Which excitation classes a density-matrix bound needs: sulfur dichloride (SCl₂), (14e, 9o)

The model geometry is C2v, with these bond lengths in Å: each S–Cl 2.04. Angle: Cl1–S–Cl2 104°. H is the Coulomb Hamiltonian of 14 electrons in the 9 natural orbitals of a ¹A₁ CASSCF/cc-pVDZ solution, with 18 inner orbitals (9 a₁, 1 a₂, 2 b₁, 6 b₂) kept full. This finite model is defined by its integrals in double precision, and its lower bounds say nothing about the continuum.

Orbitals (C2v labels; main atomic weights):
1 (b₁): π(S–Cl); Cl 3p 82%, S 3p 18%
2 (a₂): nonbonding π; Cl 3p 100%
3 (b₁): π*(S–Cl); S 3p 82%, Cl 3p 18%
4 (b₂): nonbonding; Cl 3p 98%
5 (a₁): nonbonding; S 3s 69%, Cl 3p 26%
6 (b₂): σ(S–Cl); Cl 3p 65%, S 3p 33%
7 (a₁): σ(S–Cl); Cl 3p 50%, S 3p 48%
8 (a₁): σ*(S–Cl); S 3p 43%, Cl 3p 42%
9 (b₂): σ*(S–Cl); S 3p 58%, Cl 3p 36%

The determinant Φ with occupations |222222200⟩ lies at −1316.5046 hartree. E is H's lowest singlet eigenvalue, in millihartree (mEh) from there, and −E will be called the correlation energy. If operators are sorted by whether each index is filled or empty in Φ, which classes tighten the lower bound?

Energy bounds are rounded outwards (lower ones down, upper ones up). The gaps and percentages that follow come from the printed numbers.

⟨H⟩ is linear in the one- and two-electron density matrices (the moments), so its minimum under conditions that every state obeys is a lower bound, here certified in interval arithmetic. The minimizing moments are called the optimum. With annihilators a, occupations n = a†a and their total N, ⟨B†B⟩ ≥ 0 for any linear combination B of monomials aa (D), a†a† (Q) or a†a (G). For aaa (T1) or a†aa (T2), the three-electron terms cancel in ⟨B†B + BB†⟩ ≥ 0. The moments are spin-invariant, and obey the sum rules ⟨X(N − 14)⟩ = ⟨XS_z⟩ = 0 for X = 1 or a†a.

Full CI (151 ¹A₁ functions) gives a state Ψ with the leading weights |222222200⟩ 0.956, |222221111⟩ 0.016, |222222020⟩ 0.0076, |222220202⟩ 0.0054, |222220220⟩ 0.0033, |222222002⟩ 0.0028 and occupations 2.000, 1.999, 1.997, 1.997, 1.994, 1.965, 1.960, 0.047, 0.042. Ψ proves E ≤ −43.5475 and is numerically exact, so a lower bound's gap to that is its own slack. DQG gives E ≥ −45.70 in 0.2 s, a gap of 2.1525 mEh, or 4.9% of the correlation energy.

Write o for an annihilator on the filled orbitals 1, 2, 3, 4, 5, 6 and 7, and v for one on the empty 8 and 9. The column Φ has ⟨B†B⟩, or ⟨B†B + BB†⟩, in Φ for a monomial B on distinct spin orbitals. Moments are uncertified. Barring one class of monomials from the B of DQG gives:
class | monomials | Φ | E ≥ without it | factor on the gap
oo (D) | C(14,2) = 91 | 1 | −46.15 | ×1.21
ov (D) | 14×4 = 56 | 0 | −45.72 | ×1.01
vv (D) | C(4,2) = 6 | 0 | −46.15 | ×1.21
o†o† (Q) | C(14,2) = 91 | 0 | −59.19 | ×7.27
o†v† (Q) | 14×4 = 56 | 0 | −49.17 | ×2.61
v†v† (Q) | C(4,2) = 6 | 1 | −54.93 | ×5.29
o†o (G) | 14×14 = 196 | 0 | −48.90 | ×2.49
o†v (G) | 14×4 = 56 | 0 | −83.0 | ×18.3
v†o (G) | 4×14 = 56 | 1 | −81.4 | ×17.6
v†v (G) | 4×4 = 16 | 0 | −47.94 | ×2.04

Without o†o†, the optimum violates Q, for example on orbitals 5 [nonbonding], 7 [σ(S–Cl)] and 8 [σ*(S–Cl)]. Take B₁ = a†₈↑a†₈↓, B₂ = a†₇↑a†₇↓ and B₃ = a†₅↑a†₅↓.
rounded mean of | Ψ | optimum
B₁†B₁ = (1−n₈↑)(1−n₈↓) = 1 − n₈↑ − n₈↓ + n₈↑n₈↓ | 0.967 | 0.948
B₂†B₂ = (1−n₇↑)(1−n₇↓) = 1 − n₇↑ − n₇↓ + n₇↑n₇↓ | 0.011 | 0.008
B₃†B₃ = (1−n₅↑)(1−n₅↓) = 1 − n₅↑ − n₅↓ + n₅↑n₅↓ | 0.002 | 0.008
B₁†B₂ = a₈↓a₈↑a†₇↑a†₇↓ = a†₇↑a†₇↓a₈↓a₈↑ | −0.087 | −0.113
B₁†B₃ = a₈↓a₈↑a†₅↑a†₅↓ = a†₅↑a†₅↓a₈↓a₈↑ | −0.026 | −0.078
B₂†B₃ = a₇↓a₇↑a†₅↑a†₅↓ = a†₅↑a†₅↓a₇↓a₇↑ | 0.004 | −0.011
For B = B₁ + 3B₂ + 3B₃, the last column gives ⟨B†B⟩ = 0.948 + 9×0.008 + 9×0.008 − 6×0.113 − 6×0.078 − 18×0.011 = −0.252, against 0.478 in Ψ.

Without o†v, the optimum violates G, for example on orbitals 6, 7 [σ(S–Cl)] and 8, 9 [σ*(S–Cl)]. Take B₁ = a†₈↓a₇↓, B₂ = a†₇↑a₈↑ and B₃ = a†₆↑a₉↑.
rounded mean of | Ψ | optimum
B₁†B₁ = n₇↓(1−n₈↓) = n₇↓ − n₇↓n₈↓ | 0.970 | 0.951
B₂†B₂ = (1−n₇↑)n₈↑ = n₈↑ − n₇↑n₈↑ | 0.013 | 0.034
B₃†B₃ = (1−n₆↑)n₉↑ = n₉↑ − n₆↑n₉↑ | 0.011 | 0.027
B₁†B₂ = a†₇↓a₈↓a†₇↑a₈↑ = a†₇↑a†₇↓a₈↓a₈↑ | −0.087 | −0.163
B₁†B₃ = a†₇↓a₈↓a†₆↑a₉↑ = −a†₆↑a†₇↓a₉↑a₈↓ | −0.066 | −0.159
B₂†B₃ = a†₈↑a₇↑a†₆↑a₉↑ = −a†₆↑a†₈↑a₉↑a₇↑ | 0.011 | 0.000
For B = B₁ + 3B₂ + 3B₃, the last column gives ⟨B†B⟩ = 0.951 + 9×0.034 + 9×0.027 − 6×0.163 − 6×0.159 + 18×0.000 = −0.432, against 0.466 in Ψ.

Now add one three-index class to DQG. An eigenvalue is the least value of a condition's mean square over B with coefficients of norm 1, here at the DQG optimum (– if above −10⁻⁵).
class | monomials | Φ | eigenvalue | E ≥ | gap closed
ooo (T1) | C(14,3) = 364 | 1 | – | −45.70 | 0%
oov (T1) | C(14,2)×4 = 364 | 0 | −0.00022 | −45.70 | 0%
ovv (T1) | 14×C(4,2) = 84 | 0 | – | −45.70 | 0%
vvv (T1) | C(4,3) = 4 | 1 | – | −45.70 | 0%
o†oo (T2) | 14×C(14,2) = 1274 | 0 | −0.0013 | −45.533 | 7.8%
o†ov (T2) | 14×14×4 = 784 | 0 | −0.0016 | −44.987 | 33%
o†vv (T2) | 14×C(4,2) = 84 | 1 | – | −45.70 | 0%
v†oo (T2) | 4×C(14,2) = 364 | 1 | – | −45.70 | 0%
v†ov (T2) | 4×14×4 = 224 | 0 | −0.00080 | −45.69 | 0.5%
v†vv (T2) | 4×C(4,2) = 24 | 0 | – | −45.70 | 0%

Within o†ov, the DQG optimum violates T2, for example on orbitals 5 [nonbonding], 7 [σ(S–Cl)] and 9 [σ*(S–Cl)]. Take B₁ = a†₇↓a₉↓a₅↑ and B₂ = a†₅↓a₉↓a₅↑ (braces are anticommutators).
rounded mean of | Ψ | DQG
{B₁†, B₁} = n₅↑(1−n₇↓)n₉↓ + (1−n₅↑)n₇↓(1−n₉↓) = n₇↓ − n₅↑n₇↓ + n₅↑n₉↓ − n₇↓n₉↓ | 0.00818 | 0.00711
{B₂†, B₂} = n₅↑(1−n₅↓)n₉↓ + (1−n₅↑)n₅↓(1−n₉↓) | 0.00115 | 0.00025
{B₁†, B₂} = −[n₅↑n₉↓ − (1−n₅↑)(1−n₉↓)]a†₅↓a₇↓ = (1 − n₅↑ − n₉↓)a†₅↓a₇↓ | 0.00169 | 0.00199
In the last column the cross term's size exceeds the Cauchy–Schwarz limit √(0.00711×0.00025) = 0.00133. For B = B₁ − 3B₂, ⟨B†B + BB†⟩ = 0.00711 + 9×0.00025 − 6×0.00199 = −0.00258, against 0.00839 in Ψ. Alone, this 2×2 block gains next to nothing.

Two classes in the same B also bring their cross terms. The best six of the 21 pairs within T1 or T2:
pair | their separate shares | E ≥ | gap closed
o†ov with v†oo | 33% and 0% | −44.586 | 52%
o†oo with o†ov | 7.8% and 33% | −44.628 | 50%
o†ov with v†ov | 33% and 0.5% | −44.714 | 46%
o†oo with v†ov | 7.8% and 0.5% | −44.923 | 36%
o†ov with v†vv | 33% and 0% | −44.968 | 34%
o†ov with o†vv | 33% and 0% | −44.984 | 33%

Across o†ov and v†oo, the DQG optimum violates T2, for example on orbitals 5 [nonbonding], 7 [σ(S–Cl)] and 9 [σ*(S–Cl)]. Take B₁ = a†₉↑a₇↑a₅↑ and B₂ = a†₅↓a₉↓a₅↑.
rounded mean of | Ψ | DQG
{B₁†, B₁} = n₅↑n₇↑(1−n₉↑) + (1−n₅↑)(1−n₇↑)n₉↑ = n₉↑ + n₅↑n₇↑ − n₅↑n₉↑ − n₇↑n₉↑ | 0.96576 | 0.96453
{B₂†, B₂} = n₅↑(1−n₅↓)n₉↓ + (1−n₅↑)n₅↓(1−n₉↓) | 0.00115 | 0.00025
{B₁†, B₂} = −[n₅↑ + (1−n₅↑)]a†₅↓a†₇↑a₉↓a₉↑ = −a†₅↓a†₇↑a₉↓a₉↑ | −0.02191 | −0.02327
In the last column the cross term's size exceeds the Cauchy–Schwarz limit √(0.96453×0.00025) = 0.01553. For B = B₁ + 29B₂, ⟨B†B + BB†⟩ = 0.96453 + 841×0.00025 − 58×0.02327 = −0.17488, against 0.66213 in Ψ. Alone, this 2×2 block gains next to nothing.

Across o†oo and o†ov, the DQG optimum violates T2, for example on orbitals 5 [nonbonding], 6, 7 [σ(S–Cl)] and 9 [σ*(S–Cl)]. Take B₁ = a†₆↓a₇↑a₅↑, B₂ = a†₅↓a₉↑a₅↑ and B₃ = a†₅↓a₆↑a₅↑.
rounded mean of | Ψ | DQG
{B₁†, B₁} = n₅↑(1−n₆↓)n₇↑ + (1−n₅↑)n₆↓(1−n₇↑) = n₆↓ − n₅↑n₆↓ + n₅↑n₇↑ − n₆↓n₇↑ | 0.00953 | 0.00938
{B₂†, B₂} = n₅↑(1−n₅↓)n₉↑ + (1−n₅↑)n₅↓(1−n₉↑) | 0.00085 | 0.00031
{B₃†, B₃} = n₅↑(1−n₅↓)n₆↑ + (1−n₅↑)n₅↓(1−n₆↑) | 0.00106 | 0.00017
{B₁†, B₂} = −[n₅↑ + (1−n₅↑)]a†₅↓a†₇↑a₉↑a₆↓ = −a†₅↓a†₇↑a₉↑a₆↓ | 0.00009 | 0.00018
{B₁†, B₃} = [n₅↑ + (1−n₅↑)]a†₅↓a†₇↑a₆↓a₆↑ = a†₅↓a†₇↑a₆↓a₆↑ | −0.00080 | −0.00119
{B₂†, B₃} = [n₅↑(1−n₅↓) − (1−n₅↑)n₅↓]a†₉↑a₆↑ = (n₅↑ − n₅↓)a†₉↑a₆↑ | 0.00005 | 0.00020
For B = B₁ − 3B₂ + 5B₃, the last column gives ⟨B†B + BB†⟩ = 0.00938 + 9×0.00031 + 25×0.00017 − 6×0.00018 − 10×0.00119 − 30×0.00020 = −0.00256, against 0.03364 in Ψ. Alone, this 3×3 block gains next to nothing.

From the best pair, classes are added according to the eigenvalue that they expose at the last optimum.
added | eigenvalue | spin-adapted operators | E ≥ | gap over −E | DQG gap closed | seconds
o†ov, v†oo | −0.0022 | 434 | −44.586 | 2.4% | 52% | 0.5
v†ov | −0.00072 | 518 | −44.291 | 1.7% | 65% | 0.8
v†vv | −0.00063 | 528 | −44.094 | 1.3% | 75% | 0.8
o†oo | −0.00038 | 1018 | −43.6894 | 0.33% | 93% | 2.9
o†vv | −0.00007 | 1053 | −43.5980 | 0.12% | 98% | 3.2
ooo, oov, ovv, vvv | not calculated | 1377 | −43.5980 | 0.12% | 98% | 3.4

With 32% of the operators, o†ov and v†oo bring 53% of what all of T1 and T2 bring.